Exactly solvable pieces for the spin-1 Heisenberg model on the hyperhoneycomb lattice, J = (1, 1/3)

Spins 1 sit on the infinite hyperhoneycomb lattice (the three-coordinated net (10,3)-b). Its 3D cell has four sites (A1 to A4), and A2(0,1,0) is A2 shifted by (0,1,0) cells. Each cell's six bonds form two symmetry classes:
class 1, J₁ = 1: A1–A4, A2–A3 (making dimers)
class 2, J₂ = 1/3: A1–A2, A1–A2(0,1,0), A3–A4(0,0,−1), A3–A4(1,0,−1) (making chains)
H = Σ J Sᵢ·Sⱼ counts each bond once, with ħ = 1. Bound the ground-state energy per site, e.

Decimal bounds are rounded outwards (lower ones down, upper ones up). Gaps and percentages come from the printed numbers.

Let cₖ be the mean of ⟨S·S⟩ over class k. The classes have 1/2 and 1 bonds per site, so e = (1/2)c₁ + (1/3)c₂. An operator inequality on a small piece, averaged over its symmetry copies, constrains c₁ and c₂ in any state. Minimizing e under such constraints gives a lower bound. A piece's sites are numbered as listed, and a sum of spins shares its letter with its quantum number.

Single bonds allow −2 ≤ c₁, c₂ ≤ 1, so e ≥ −5/3, with the optimum c = (−2, −2).

Stars.
(a) On the two-arm star {A1, A2, A4}, K = S₂+S₃ and T = S₁+K give S₁·K = (1/2)T(T+1) − (1/2)K(K+1) − 1, with minimum −3 at (K, T) = (2, 1) (next −2 at (1, 0), then −1 at (1, 1) and (2, 2)). Its bonds 1–3 (class 1) and 1–2 (class 2) give c₁ + c₂ ≥ −3, which the last optimum's −4 violates.
By c₁ ≥ −2 and (a), e = (1/6)c₁ + (1/3)(c₁ + c₂) ≥ −1/3 − 1 = −4/3, now at c = (−2, −1).

Trial states give upper bounds.
Put A2 and A4 down and A1 and A3 up in every cell. Then 2 of 2 and 4 of 4 bonds are antiparallel, so c = (−1, −1) and e ≤ −5/6 < −0.8333.
On each antiparallel bond of class 1, with i up and j down, now apply exp(−2iθ SˣᵢSʸⱼ), and write s = sin θ, u = cos θ. These gates commute, and a partner of spin S shortens a site's mean spin by u^(2S). Summing 2S over a site's partners gives m = 2. With g = uᵐ⁻¹, a gated bond's ⟨S·S⟩ is multiplied by gᵢgⱼ + s(gᵢ + gⱼ), and any other's by u^(2S) for each partner that its ends don't share:
  c₁ = −u² − 2su
  c₂ = −u⁴
At s = 0.37, c ≈ (−1.5506, −0.7449) and e ≤ −1.0236.
Or isolate the bonds {A1, A4} and {A2, A3}, repeated in every cell. Rotation-averaged ground states make all other bonds vanish. So e ≤ (−2 × 2)/4 = −1.

Each row keeps the pieces above it, except in the last column. Gaps run from the exact fractions above to the −1.0236 of the gated state, relative to its magnitude.
pieces added | inequalities kept for these pieces (the strongest for each left side) | e ≥ | gap | e ≥ from these and single bonds
single bonds | 4 | −1.6667 | 63% | −1.6667
stars | 3 | −1.3334 | 30% | −1.3334
Of the inequalities kept in all rows together, two aren't printed above, as no bound in the table needs them.

So −1.3334 ≤ e ≤ −1.0236. The gated state leaves slack 0.4494 in c₁ ≥ −2 and 0.7045 in (a). Multiplied by 1/6 and 1/3, that is 24% and 76% of the gap of 0.3098. With e ≤ −1.0236, the inequalities above force c₁ ≤ −0.713; c₂ ≤ −0.070.

Varying J₂ alone also uses:
  2c₂ ≥ −3, from equal weights on the two-arm star {A1, A2, A2(0,1,0)}
  c₁ + 2c₂ ≥ −4, from equal weights on the three-arm star {A1, A2, A4, A2(0,1,0)}
The bound is then a broken line:
J₂ | optimal c | e ≥
0 to 1 | (−2, −1) | −1 − J₂
1 to 2 | (−1, −3/2) | −1/2 − (3/2)J₂